Forces and potentials from energy bounds for ¹A₁, ³B₂ and ¹B₂ in BHe₂⁷⁺ (isosceles triangle with apex angle 150°, R = 0.8 bohr)

Two electrons move in the continuum around fixed nuclei: He(1) and He(2) are each a distance R from B, at an angle of 150°, where R = 0.8. In atomic units Ĥ = h₁ + h₂ + 1/r₁₂, with h = −∇²/2 − 2/r_He(1) − 5/r_B − 2/r_He(2). Energies omit the nuclear repulsion, 2·10/0.8 + 4/1.5455 ≈ 27.588. The point group is C2v, with He(1) at (0, 0.77, −0.12), B at (0, 0, 0.09) and He(2) at (0, −0.77, −0.12). In each of the sectors ¹A₁ (totally symmetric), ³B₂ (transforming like y) and ¹B₂, the levels are E₀ ≤ E₁ ≤ …, with each multiplet counted once. What does an enclosure of E₀ prove about the exact state?

Bounds are rounded outwards (lower ones and ρ down, upper ones up), and the factor 2λ + 2c − s is rounded up. Relative widths come from the printed numbers.

Certified lower bounds on the levels of h include −17.530 (1a₁), −8.980 (1b₂), −8.002 (2a₁), −6.780 (3a₁), −4.460 (2b₂) and −4.047 (3b₂). Their sums bound the levels of Ĥ, as the repulsion is positive. Bazley's projection, 1/r₁₂ ≥ (Q r₁₂ Q)⁻¹ with Q spanned by the pairs of 42 orbitals, restores part of it:

sector | some low configurations without repulsion | Bazley's E₀ ≥ | Bazley's E₁ ≥
¹A₁ | (1a₁)² −35.060, 1a₁ 2a₁ −25.532, 1a₁ 3a₁ −24.310 | −32.359 | −24.130
³B₂ | 1a₁ 1b₂ −26.510, 1a₁ 2b₂ −21.990, 1a₁ 3b₂ −21.577 | −25.267 | −21.122
¹B₂ | 1a₁ 1b₂ −26.510, 1a₁ 2b₂ −21.990, 1a₁ 3b₂ −21.577 | −25.103 | −21.104

A normalized ψ of K correlated Gaussians has λ = ⟨Ĥ⟩ and r = (Ĥ − λ)ψ. Even with half its kinetic energy, h is certified to stay above −32. So with T the electrons' kinetic energy and any s > 0, Ĥ + c ≥ (T + s)/2 for c = 64 + s/2. Given ρ ≤ E₁ and μ ≥ ⟨r|(Ĥ + c)⁻¹|r⟩, the weighted Temple inequality bounds λ − E₀ by ε = μ(ρ + c)/(ρ − λ). Where Bazley's bound on E₀ is closer, ε is the distance to that. The part χ of ψ orthogonal to the exact state lies above ρ and has ⟨χ|Ĥ − E₀|χ⟩ ≤ ε, so ‖χ‖² ≤ b = ε/(ρ − λ) and ⟨χ|T|χ⟩ ≤ τ = 2ε + (2λ + 2c − s)b. By hydrogen's inequality ⟨χ|1/r|χ⟩ ≤ ‖χ‖‖∇χ‖, its 1/r₁₂ is at most √(bτ), and its Σ1/r over both electrons twice that. For an operator A ≥ 0, √⟨A⟩ obeys the triangle inequality, so the exact mean lies between the two values (√⟨ψ|A|ψ⟩ ± √⟨χ|A|χ⟩)², once the larger is divided by 1 − b. Each step is rounded outwards, with μ covering the rounding of λ, and each ± has one more unit in its last digit for the rounding of the root before it.

¹A₁ has ρ = −24.13, s = 20 and c = 74. Some smaller bases give:

K | λ | μ | ε | b | τ | √(T in ψ) ± √τ | exact T
16 | −32.0913 | 0.00910 | 0.0571 | 0.00718 | 0.573 | 4.686 ± 0.758 | [15, 30]
32 | −32.09489 | 0.000904 | 0.00567 | 0.000712 | 0.0568 | 4.686 ± 0.240 | [19.7, 24.3]
64 | −32.095217 | 7.65×10⁻⁵ | 0.000479 | 6.02×10⁻⁵ | 0.00480 | 4.6864 ± 0.0694 | [21.3, 22.7]

At K = 128 (21 s), λ = −32.0952442 and μ = 7.72×10⁻⁶. Rounding up, ε = 0.0000484, b = 0.0000484/7.9652442 = 6.08×10⁻⁶, τ = 2·0.0000484 + 63.81·6.08×10⁻⁶ = 0.000485 and √(bτ) = 5.44×10⁻⁵.

A | mean in ψ | its root ± √(bound in χ) | exact mean | relative width
T | 21.96188 | 4.6864 ± 0.0222 | [21.75, 22.18] | 2.0%
1/r₁₂ | 2.799984 | 1.67332 ± 0.00739 | [2.775, 2.825] | 1.8%
Σ1/r_He(1) | 2.54654 | 1.5958 ± 0.0106 | [2.512, 2.581] | 2.7%
Σ1/r_B | 9.33419 | 3.0552 ± 0.0106 | [9.26, 9.40] | 1.5%

³B₂ has ρ = −21.122, s = 20 and c = 74. Some smaller bases give:

K | λ | μ | ε | b | τ | √(T in ψ) ± √τ | exact T
32 | −25.2268 | 0.00255 | 0.0329 | 0.00802 | 0.688 | 4.122 ± 0.831 | [10, 25]
64 | −25.22777 | 0.000244 | 0.00315 | 0.000768 | 0.0659 | 4.122 ± 0.258 | [14.9, 19.2]
128 | −25.227856 | 2.77×10⁻⁵ | 0.000357 | 8.70×10⁻⁵ | 0.00747 | 4.1221 ± 0.0866 | [16.2, 17.8]

At K = 256 (72 s), λ = −25.2278652 and μ = 5.36×10⁻⁶. Rounding up, ε = 0.0000691, b = 0.0000691/4.1058652 = 1.69×10⁻⁵, τ = 2·0.0000691 + 77.55·1.69×10⁻⁵ = 0.00145 and √(bτ) = 0.000157.

A | mean in ψ | its root ± √(bound in χ) | exact mean | relative width
T | 16.99205 | 4.1221 ± 0.0382 | [16.67, 17.31] | 3.8%
1/r₁₂ | 1.24232 | 1.1146 ± 0.0127 | [1.214, 1.271] | 4.6%
Σ1/r_He(1) | 2.96052 | 1.7206 ± 0.0179 | [2.89, 3.03] | 4.7%
Σ1/r_B | 6.32403 | 2.5148 ± 0.0179 | [6.23, 6.42] | 3.0%

¹B₂ has ρ = −21.104, s = 20 and c = 74. Some smaller bases give:

K | λ | μ | ε | b | τ | √(T in ψ) ± √τ | exact T
32 | −25.0140 | 0.00304 | 0.0412 | 0.0106 | 0.909 | 4.147 ± 0.955 | [10, 27]
64 | −25.01527 | 0.000282 | 0.00382 | 0.000977 | 0.0839 | 4.147 ± 0.291 | [14.8, 19.8]
128 | −25.015373 | 2.82×10⁻⁵ | 0.000382 | 9.77×10⁻⁵ | 0.00839 | 4.1468 ± 0.0917 | [16.4, 18.0]

At K = 256 (72 s), λ = −25.0153818 and μ = 4.81×10⁻⁶. Rounding up, ε = 0.0000651, b = 0.0000651/3.9113818 = 1.67×10⁻⁵, τ = 2·0.0000651 + 77.97·1.67×10⁻⁵ = 0.00144 and √(bτ) = 0.000156.

A | mean in ψ | its root ± √(bound in χ) | exact mean | relative width
T | 17.19608 | 4.1468 ± 0.0381 | [16.88, 17.52] | 3.7%
1/r₁₂ | 1.40971 | 1.1873 ± 0.0126 | [1.379, 1.440] | 4.3%
Σ1/r_He(1) | 2.94739 | 1.7168 ± 0.0178 | [2.88, 3.01] | 4.4%
Σ1/r_B | 6.36632 | 2.5232 ± 0.0178 | [6.27, 6.46] | 3.0%

The total energy E is E₀ ∈ [λ − ε, λ] plus the centres' own [27.5881, 27.5882]. The virial theorem gives the force on a uniform stretch, −R dE/dR = E + ⟨T⟩:

state | E | E + ⟨T⟩ | dE/dR | the frame tends to
¹A₁ | [−4.5072, −4.5070] | [17.2428, 17.6730] | [−22.10, −21.55] | expand
³B₂ | [2.3601, 2.3604] | [19.0301, 19.6704] | [−24.59, −23.78] | expand
¹B₂ | [2.5726, 2.5729] | [19.4526, 20.0929] | [−25.12, −24.31] | expand

The exact means are ordered (with overlapping ones in braces) as follows.
T: {³B₂, ¹B₂} < ¹A₁
1/r₁₂: ³B₂ < ¹B₂ < ¹A₁
Σ1/r_He(1): ¹A₁ < {¹B₂, ³B₂}
Σ1/r_B: {³B₂, ¹B₂} < ¹A₁